Barta's bound for the XY model on a 14-site fragment of the honeycomb lattice

For 14 spins 1/2, H = Σ (SᵢˣSⱼˣ + SᵢʸSⱼʸ) over 15 bonds: 1–2, 2–4, 3–4, 3–5, 4–6, 5–7, 6–8, 7–8, 7–9, 8–10, 9–11, 10–12, 11–12, 12–13, 13–14. Bound the lowest energy E with total Sᶻ = 0, and the step from E to the lowest energy with Sᶻ = 1.

Bounds are rounded outwards (lower ones down, upper ones up) unless marked “about”, and the stars' minima are rounded down. Errors and the step's range come from the printed bounds.

Rotating the sublattice {1,4,5,8,9,12,14} by π about z (Marshall) makes every exchange element −1/2, so E ≥ min Hψ/ψ for any ψ > 0 on the 3432 configurations with 7 spins down. If a counts antiparallel bonds, ψ = 1 has Hψ/ψ = −0.5a. As a is at most 15 and averages 15×2×7×7/(14×13) = 105/13, −7.5 ≤ E ≤ −4.038.

Take ψ = tᵃ with t = 1.19. Exchanging an antiparallel bond's spins adds −½t^(the change in a) to the diagonal energy. The worst configuration at each a:
a | configurations | down spins of the worst | Hψ/ψ
15 | 2 | {2,3,6,7,10,11,13} | −½(2t⁻¹ + 2t⁻² + 10t⁻³ + t⁻⁴) ≥ −4.763
14 | 4 | {1,3,6,7,10,11,13} | −½(t + 3t⁻¹ + 2t⁻² + 7t⁻³ + t⁻⁴) ≥ −4.888
13 | 18 | {2,4,5,8,9,12,13} | −½(2t + 4t⁻¹ + 2t⁻² + 4t⁻³ + t⁻⁴) ≥ −5.014
12 | 88 | {1,4,5,6,9,10,13} | −½(t + 1 + 9t⁻¹ + t⁻²) ≥ −5.230
11 | 228 | {1,3,6,7,8,11,13} | −½(t³ + 2t + 6t⁻¹ + 2t⁻²) ≥ −5.260
10 | 432 | {2,3,4,7,9,10,13} | −½(t³ + t² + t + 2 + 5t⁻¹) ≥ −5.247
9 | 640 | {2,4,6,7,9,12,13} | −½(t³ + 5t + 2 + t⁻¹) ≥ −5.238
8 | 720 | {1,5,6,7,8,12,13} | −½(2t³ + t² + 4t + t⁻¹) ≥ −5.194
7 | 598 | {2,4,6,7,8,9,13} | −½(3t³ + t² + 2t + t⁻¹) ≥ −4.846
6 | 396 | {2,3,4,5,10,11,12} | −½(4t³ + t² + t) ≥ −4.674
5 | 230 | {3,4,6,8,10,11,12} | −½(t⁴ + 2t³ + 2t²) ≥ −4.104
4 | 56 | {2,3,4,5,7,9,11} | −½(t⁴ + 2t³ + t) ≥ −3.283
3 | 20 | {1…5,7,9} | −½(t⁴ + t³ + t²) ≥ −2.554
So E ≥ −5.260. Raising t worsens the row a = 10, and lowering it a = 11. Numerically, those values of a hold 24% and 22% of the true state's weight.

For comparison, a star of d bonds with Sᶻ = m has its lowest level at −Δ/4 − ½√((d+1)²/4 + (Δ² − 1)m²) if |m| ≤ (d − 1)/2, where Δ = 0 is the zz coupling. Its polarized states, at Δd/4, lie higher. H is the sum of the stars of 2 and 3 bonds around {2,3,6,7,10,11,13}, with the minima −½√(1.5² − 1×0.5²) and −4/4, so E ≥ −6×0.708 − 1 = −5.248.

The eigenvector certifies −4.70670 ≤ E ≤ −4.70669. Barta's and Rayleigh's bounds, each optimized, with parameters counted after symmetry and errors relative to that upper end:
  tᵃ (1 parameter): −5.259 (12%) and −4.509 (4.2%)
  a factor per bond (8 parameters): −5.121 (8.8%) and −4.608 (2.1%)
  + pairs at distance 2 (19 parameters, 0.2 s): −4.914 (4.4%) and −4.674 (0.69%)
  + all pairs (41 parameters, 0.4 s): −4.781 (1.6%) and −4.7042 (0.053%)
Rayleigh's best t is about 1.287, and at its unrounded value Barta's bound is about −5.9.

With 6 spins down, such functions give [−4.664, −4.5714]. So by them alone the step lies between −4.664 + 4.7042 = 0.0402 and −4.5714 + 4.781 = 0.2096. That sector's eigenvector certifies [−4.57474, −4.57473], and the two eigenvectors narrow the difference to [0.13195, 0.13197].